N-representability conditions along a potential curve: starting from 8 electrons in 7 orbitals of ScSH

We compare three geometries.
A. ScSH. It lies in the xy plane. Bond lengths in Å: Sc–S 2.36; S–H 1.34.
B. ScSH, with its S–H bond stretched from 1.34 to 1.80 Å. It lies in the xy plane. Bond lengths in Å: Sc–S 2.36.
C. ScSH, with its S–H bond stretched from 1.34 to 2.50 Å. It lies in the xy plane. Bond lengths in Å: Sc–S 2.36.

We keep 8 electrons in 7 atom-centred combinations of RHF/def2-SVP orbitals, and freeze the other 30. They are 1 = sp(S→H), 2 = s(H), 3 = sd(Sc→S), 4 = sp(S→Sc), 5 = pz(S), 6 = s(Sc), 7 = dyz(Sc). At B, 1 = p(S→H). At C, 1 = p(S→H).

H = Σ h_pq E_pq + ½ Σ (pq|rs)(E_pq E_rs − δ_qr E_ps), where E_pq = a_p†a_q + b_p†b_q, and a and b annihilate up and down electrons. Our bounds are for this finite model, defined by these rounded integrals, with h_pq = h_qp, (pq|rs) = (qp|rs) = (rs|pq) and all others zero. Repulsion integrals under 8 were replaced by their mean field. All energies are in millihartree. H leaves out the nuclear repulsion and the frozen electrons' energy, which change with the geometry, so only the gaps can be compared between geometries. Each integral is given at A/B/C.
h11 = −2918/−2730/−2566, h22 = −2465/−2126/−1778, h33 = −2009/−1997/−1978, h44 = −2998/−2945/−2876, h55 = −2679/−2605/−2539, h66 = −1678/−1673/−1672, h77 = −2051/−2039/−2017, h12 = −371/−148/−16, h13 = −44/−28/−11, h14 = −172/−92/−31, h16 = −25/−18/6, h23 = −30/−21/−12, h24 = −46/−32/−7, h26 = −29/−23/−17, h34 = −293/−296/−289, h36 = 174/170/153, h46 = −103/−107/−106, h57 = 49/49/49
(11|11) = 590/518/458, (11|22) = 429/331/237, (11|33) = 217/216/218, (11|44) = 456/442/427, (11|55) = 447/425/406, (11|66) = 175/176/181, (11|77) = 216/216/218, (22|22) = 790/706/622, (22|33) = 180/165/146, (22|44) = 308/258/202, (22|55) = 314/258/200, (22|66) = 155/146/133, (22|77) = 180/165/146, (33|33) = 498/499/500, (33|44) = 284/285/284, (33|55) = 221/221/222, (33|66) = 325/325/327, (33|77) = 496/496/496, (44|44) = 548/555/553, (44|55) = 426/429/430, (44|66) = 209/210/213, (44|77) = 281/281/280, (55|55) = 453/455/457, (55|66) = 180/180/183, (55|77) = 225/225/225, (66|66) = 279/278/280, (66|77) = 338/338/340, (77|77) = 557/557/557
(12|12) = 16/9/0, (14|14) = 46/45/43, (15|15) = 40/30/25, (34|34) = 16/16/16, (36|36) = 39/38/36, (37|37) = 18/18/18, (45|45) = 45/46/45, (67|67) = 9/9/9
(11|12) = 22/0/−11, (11|14) = 29/23/0, (11|16) = 9/9/0, (11|34) = 23/24/24, (11|36) = −18/−17/−17, (11|46) = 12/13/13, (22|12) = 28/0/−15, (22|13) = 10/11/10, (22|14) = 30/27/18, (22|16) = 10/12/12, (22|24) = −15/0/0, (22|34) = 16/14/10, (22|36) = −11/−9/0, (22|46) = 9/8/0, (33|14) = 10/0/0, (33|23) = 0/0/−8, (33|36) = −90/−90/−88, (33|46) = 11/11/11, (33|57) = 15/15/15, (44|12) = 0/−9/−10, (44|14) = 27/14/0, (44|34) = 45/46/45, (44|36) = −32/−32/−30, (44|46) = 14/14/14, (44|57) = −11/−11/−11, (55|12) = 0/−8/−11, (55|14) = 13/0/0, (55|34) = 25/25/24, (55|36) = −18/−18/−17, (55|46) = 13/13/13, (66|36) = −39/−39/−39, (66|57) = 8/8/8, (77|14) = 9/0/0, (77|23) = 0/0/−8, (77|36) = −94/−94/−91, (77|46) = 14/14/14, (77|57) = 18/18/18
(12|14) = 9/0/0, (15|45) = 15/8/0, (45|47) = −8/−8/−8

We want one set of conditions that bounds the energy E of the lowest singlet well at all three geometries. Which are needed where? The variational 2-RDM (two-electron reduced density matrix) lower bound, or bootstrap, is a semidefinite program. Its unknowns are the one- and two-body moments (expectation values), and it minimizes ⟨H⟩ under conditions that the true state meets. The moments that it finds, the minimizer, need not be those of any state. They can be taken real, and averaged over spin rotations and the changes of orbitals' signs that leave H unchanged. We start with the sum rules ⟨N⟩ = 8, ⟨E_pq N⟩ = 8⟨E_pq⟩ and ⟨S²⟩ = 0, and with ⟨O†O⟩ ≥ 0 for every O that removes two electrons (the P condition), adds two (Q) or moves one (G). At each step we try further conditions, going on to larger ones, up to a limit, if none gains much. We shortlist them by their results, and from that list keep the cheapest that lowers the largest gap at least two thirds as much as the best.

For orbital 1, say, α1 = a1†a1, β1 = b1†b1, α1′ = 1 − α1, n1 = E11, m1 = 2 − n1, q1 = n1 − 1, S1 is its spin, and z1 and s1 project on zero and single occupation. Numbers are computed in floating point unless they are called proved. Proved bounds are rounded outwards. Unproved energies and gains can be off by 1 in their last digit, as we round them so that they add up. Working uses the printed numbers, an expectation value given without working uses the unrounded moments, and a 0 may be a small number rounded.

The upper bounds come from trial states. Their main configurations are given as the number of electrons in each orbital, with their weights rounded down.
At A, the lowest singlet eigenvector is at −12354.085, with 1102220 30.7%, 1111220 16.4%, 2002220 11.8%, 0202220 9.2%, 2011220 7.1%, 1102121 6.9%.
At B, the lowest singlet eigenvector is at −11612.386, with 1102220 34.7%, 1111220 18.3%, 2002220 8.8%, 1102121 7.8%, 0202220 7.4%, 2011220 5.6%.
At C, the lowest singlet eigenvector is at −11030.470, with 1102220 21.0%, 2102111 18.4%, 1111220 11.3%, 2111111 8.0%, 2111210 7.6%, 1102121 6.3%.

Step 1. P, Q and G leave gaps of 2.965, 4.403 and 10.138.

We look at A. We show a few of the moments, rounded, in units of 10⁻⁵. We mostly pick ones that differ a lot from the trial state's, or that a test below depends on.
moment | meaning | trial state | minimizer
z5 | pz(S) empty | 274 | 356
S1·S4 | spin correlation of sp(S→H) and sp(S→Sc) | 607 | 1193
S1·S5 | spin correlation of sp(S→H) and pz(S) | 330 | 951
S1·S7 | spin correlation of sp(S→H) and dyz(Sc) | −347 | −960
S5·S7 | spin correlation of pz(S) and dyz(Sc) | −11761 | −12861
E75 | an electron from pz(S) to dyz(Sc) | −51691 | −52798
E15² | a pair from pz(S) to sp(S→H) | −1058 | −2933
Against the trial state, the minimizer changes the terms of H that move no electrons by −1.99. Among the others, it saves most on moving an electron from pz(S) to dyz(Sc) (−1.09), then a pair from pz(S) to sp(S→H) (−0.75), then an electron from s(Sc) to s(H) (−0.38).

To find the numbered tests, we scan thousands of simple inequalities at the minimizer, and pick a few that it breaks, favouring short ones with a large estimated gain. For contrast, we sometimes add one that it meets.

(1) X = β5′ + α7 − α5′ takes integer values, so X(X − 1) ≥ 0.
⟨½X(X − 1)⟩ = ⟨α5′ − α5′β5′ − α5′α7 + β5′α7⟩ = 8834 − 356 − 8828 + 254 = −96, which is impossible. The trial state gives 14.9.

We look at B. The unit is now 10⁻⁴.
moment | meaning | trial state | minimizer
n3m6 | electrons in sd(Sc→S) times holes in s(Sc) | 736 | 851
q1m6 | excess electrons in p(S→H) times holes in s(Sc) | 150 | 303
S1·S7 | spin correlation of p(S→H) and dyz(Sc) | −56 | −151
S5·S7 | spin correlation of pz(S) and dyz(Sc) | −1225 | −1432
E75 | an electron from pz(S) to dyz(Sc) | −5217 | −5394
Against the trial state, the minimizer changes the terms of H that move no electrons by −3.91. Among the others, it saves most on moving an electron from pz(S) to dyz(Sc) (−1.82), then an electron from s(Sc) to s(H) (−0.80), then an electron from s(Sc) to sd(Sc→S) (−0.79).

Erdahl's T1 condition is ⟨O†O + OO†⟩ ≥ 0 for any sum O of products of three annihilators. The three-body terms cancel.
(2) This tests the amplitude for moving an electron from s(Sc) to sd(Sc→S) with the T1 operators u = a1a2a6, v = a3a4a6 and w = a1a2a3, writing (u,v) for ⟨u†v + vu†⟩.
(u,u) = ⟨α1α2α6 + α1′α2′α6′⟩ = ⟨α6′ + α1α2 − α1α6′ − α2α6′⟩ = 384 + 185 − 288 − 287 = −6, which is already impossible
(v,v) = ⟨α3α4α6 + α3′α4′α6′⟩ = ⟨α3 − α3α4′ − α3α6′ + α4′α6′⟩ = 1954 − 1782 − 230 + 51 = −7, which is already impossible
(w,w) = ⟨α1α2α3 + α1′α2′α3′⟩ = ⟨1 − α1 − α2 − α3 + α1α2 + α1α3 + α2α3⟩ = 10000 − 5432 − 4752 − 1954 + 185 + 1053 + 961 = 61
(u,v) = ⟨a3†a4†a2a1⟩ = 1
(u,w) = ⟨−a3†a6 + a3†a6α1 + a3†a6α2⟩ = −(−38) + 62 + (−89) = 11
(v,w) = ⟨a1†a2†a6a4⟩ = −3
For O = 4u − 4v − w, (O,O) = 16(−6) + 16(−7) + 61 − 32(1) − 8(11) + 8(−3) = −291, which is impossible. The trial state gives 161.

We look at C.
moment | meaning | trial state | minimizer
q4q6 | excess electrons in sp(S→Sc) times excess electrons in s(Sc) | 2989 | 2658
S1·S6 | spin correlation of p(S→H) and s(Sc) | −428 | −747
S2·S7 | spin correlation of s(H) and dyz(Sc) | −125 | −348
E63 | an electron from sd(Sc→S) to s(Sc) | 963 | 795
E21m1 | an electron from p(S→H) to s(H), times holes in p(S→H) | 1653 | 1285
Against the trial state, the minimizer changes the terms of H that move no electrons by −7.75. Among the others, it saves most on moving an electron from sd(Sc→S) to s(Sc) (−2.15), then an electron from sp(S→Sc) to s(Sc) (−1.95), then an electron from p(S→H) to s(H) (−1.10).

(3) X = α3 + α4 + α6 − 1 takes integer values, so X(X − 1) ≥ 0.
⟨½X(X − 1)⟩ = ⟨1 − α3 − α4 − α6 + α3α4 + α3α6 + α4α6⟩ = 10000 − 2189 − 7920 − 7203 + 186 + 1462 + 5632 = −32, which is impossible. The trial state gives 7.6. Mixing in 32/39.6 ≈ 81% of the trial state would repair it, so alone it can close at most that much of the gap.

(4) This tests the amplitude for moving an electron from p(S→H) to s(H) with the T1 operators u = a1a2b2, v = a1b1a2 and w = a2b2a6.
(u,u) = ⟨α1α2β2 + α1′α2′β2′⟩ = ⟨1 − α1 − α2 − β2 + α1α2 + α1β2 + α2β2⟩ = 385
(v,v) = ⟨α1β1α2 + α1′β1′α2′⟩ = ⟨1 − α1 − β1 − α2 + α1β1 + α1α2 + β1α2⟩ = 2112
(w,w) = ⟨α2β2α6 + α2′β2′α6′⟩ = ⟨1 − α2 − β2 − α6 + α2β2 + α2α6 + β2α6⟩ = 640
(u,v) = ⟨b2†b1 − b2†b1α1 − b2†b1α2⟩ = −1027
(u,w) = ⟨−a6†a1 + a6†a1α2 + a6†a1β2⟩ = −374
(v,w) = ⟨−a6†b2†b1a1⟩ = 556
For O = 3u + v + w, (O,O) = 9(385) + 2112 + 640 + 6(−1027) + 6(−374) + 2(556) = −1077, which is impossible. The trial state gives 360. So alone it can close at most 1077/1437 ≈ 75% of the gap.

(5) W = 8 S5·S7 + 3 S5·S6 vanishes unless pz(S) has an unpaired electron. If only orbital 7 has one too, W ≥ −6, and if only 6 has, W ≥ −9/4. If both have, W is 11/4 in the quartet and −25/4 or ¾ in the doublets. So W ≥ −(25/4) s5.
⟨(25/4) s5 + 8 S5·S7 + 3 S5·S6⟩ = (25/4)(4303) + 8(−3188) + 3(−357) ≈ 319, so it holds. The trial state gives 662.

T2 is like T1, but for products of a creator followed by two annihilators. Braces limit O to some orbitals. Three sets in braces give the orbitals for each of O's three factors. Doublet or quartet limits O to that spin. We can ask that a few orbitals have a positive reduced density matrix, with only the electron numbers and spins that the other orbitals can complete. Its higher moments are new unknowns, shared with any other condition on those orbitals.
A condition's cost is its number of Lagrange multipliers: one for an equation or inequality, and r(r + 1)/2 for each spin block with r rows, which makes 3724 for P, Q and G. Its gain is the rise in the bound when we add it and solve again.
To search for good orbitals for a type of condition, we estimate the gains of many choices at one geometry, solve with up to three of the most promising, and list the best at that geometry. Other candidates may just take the orbitals of a numbered test. In all we solve with 24 conditions, and list 13.
condition | cost | gain at A | gain at B | gain at C | largest gap
(1) alone | 1 | 0.073 | 0.031 | 0.000 | 10.138
(3) alone | 1 | 0.000 | 0.019 | 0.188 | 9.950
(4) alone | 1 | 0.000 | 0.000 | 0.658 | 9.480
(2) with any coefficients | 6 | 0.057 | 0.106 | 0.240 | 9.898
(4) with any coefficients | 6 | 0.000 | 0.000 | 0.689 | 9.449
quartet T2 on {1,2,4,6}†{5,7}{6,7} | 78 | 0.000 | 0.002 | 0.738 | 9.400
density matrix of {5,6,7} | 105 | 0.137 | 0.167 | 0.389 | 9.749
density matrix of {1,2,6} | 105 | 0.071 | 0.059 | 0.964 | 9.174
density matrix of {3,4,6} | 105 | 0.048 | 0.141 | 0.610 | 9.528
T1 on {3,4,5,7} | 220 | 0.049 | 0.111 | 0.082 | 10.056
T1 on {1,2,4,6} | 220 | 0.072 | 0.100 | 1.174 | 8.964
doublet T2 on {5,7}†{2,6}{1,2,3,4,6} | 528 | 0.106 | 0.137 | 1.626 | 8.512
T2 on {1,5,7}†{1,5}{1,2,7} | 681 | 0.239 | 0.215 | 0.000 | 10.138
We keep T1 on {1,2,4,6}, and the gaps become 2.893, 4.303 and 8.964.

Step 2. The largest gap is at C.
moment | meaning | trial state | minimizer
S2·S7 | spin correlation of s(H) and dyz(Sc) | −125 | −365
S4·S6 | spin correlation of sp(S→Sc) and s(Sc) | −137 | −317
S6·S7 | spin correlation of s(Sc) and dyz(Sc) | 192 | 387
E63 | an electron from sd(Sc→S) to s(Sc) | 963 | 854
E64 | an electron from sp(S→Sc) to s(Sc) | 563 | 665

T2′ extends T2 by letting each of its two squares add its own single annihilators, on any of the same orbitals, to O.
We solve with 36 conditions, and list 12. From a long list like this one we also drop some at random, but never the best of all at that geometry.
condition | cost | gain at A | gain at B | gain at C | largest gap
density matrix of {3,4,6} | 105 | 0.039 | 0.135 | 0.465 | 8.499
T2 on {1,2,4,6}†{6}{5,7} | 172 | 0.000 | 0.000 | 0.302 | 8.662
T2′ on {1,2,6} | 606 | 0.011 | 0.002 | 0.127 | 8.837
T2′ on {1,2,6}†{1,6}{5,7} | 673 | 0.000 | 0.020 | 0.551 | 8.413
T2 on {1,5,7}†{1,5}{1,2,7} | 681 | 0.237 | 0.184 | 0.000 | 8.964
T2 on {1,2,5}†{2,7}{1,2,5} | 681 | 0.231 | 0.249 | 0.076 | 8.888
T1 on {1,2,3,4,6} | 875 | 0.466 | 0.605 | 1.569 | 7.395
density matrix of {1,3,4,6} | 902 | 0.469 | 0.965 | 1.861 | 7.103
density matrices of {1,3,4,6} and {3,4,6,7} | 1804 | 0.700 | 1.273 | 2.253 | 6.711
T1 on {1,3,4,5,6,7} | 2695 | 0.538 | 0.674 | 1.808 | 7.156
T2 on {1,5,7}†{2,3,6}{1,2,3,4,5,6} | 3987 | 0.266 | 0.316 | 1.681 | 7.283
all of T1 | 6958 | 1.735 | 1.842 | 4.153 | 4.811
We keep all of T1, and the gaps become 1.158, 2.461 and 4.811.

Step 3. The largest gap is at C.
moment | meaning | trial state | minimizer
S2·S7 | spin correlation of s(H) and dyz(Sc) | −125 | −232
S4·S6 | spin correlation of sp(S→Sc) and s(Sc) | −137 | −235
S5·S6 | spin correlation of pz(S) and s(Sc) | −210 | −340
E63 | an electron from sd(Sc→S) to s(Sc) | 963 | 924
E64 | an electron from sp(S→Sc) to s(Sc) | 563 | 647

We solve with 9 conditions, and list 5.
condition | cost | gain at A | gain at B | gain at C | largest gap
density matrix of {2,3,4,6} | 902 | 0.272 | 0.472 | 0.366 | 4.445
density matrix of {1,2,3,6} | 902 | 0.216 | 0.359 | 0.789 | 4.022
T1 on {1,2,3,4,5,6} | 2695 | 0.000 | 0.000 | 0.000 | 4.811
doublet T2 on {1,2,3,4,5,6,7}†{1,2,6}{1,2,5,7} | 9870 | 0.041 | 0.113 | 0.318 | 4.493
quartet T2 | 10878 | 0.436 | 0.508 | 0.578 | 4.233
We keep the density matrix of {1,2,3,6}, and the gaps become 0.942, 2.102 and 4.022.

In one more step we find no promising test that differs much from the earlier ones. We solve with 4 conditions, but the one that we would keep lowers the largest gap by only 9%. We stop without it.

The non-parallelity error, the largest gap less the smallest, has gone from 7.173 to 3.080. For comparison, P, Q and G would leave 1.158, 2.461 and 4.811 with all of T1 at a cost of 6958, or 0.098, 0.248 and 1.016 with all of T2′ at a cost of 74781.

For the conditions that we kept, the Lagrange multipliers write H as a constant plus terms with nonnegative expectation values (a sum-of-squares certificate, too long to print). Rounding them and the trial states, checking in exact arithmetic and rounding the result outwards proves −12355.028 ≤ E(A) ≤ −12354.085, −11614.488 ≤ E(B) ≤ −11612.385 and −11034.493 ≤ E(C) ≤ −11030.469.
Evaluating the certificate in the trial state shows where the remaining gap at C is, rounded so as to add up: 0.007 in P, 0.441 in Q, 2.288 in G, 1.037 in all of T1 and 0.249 in the density matrix of {1,2,3,6}. The other condition has under 0.001.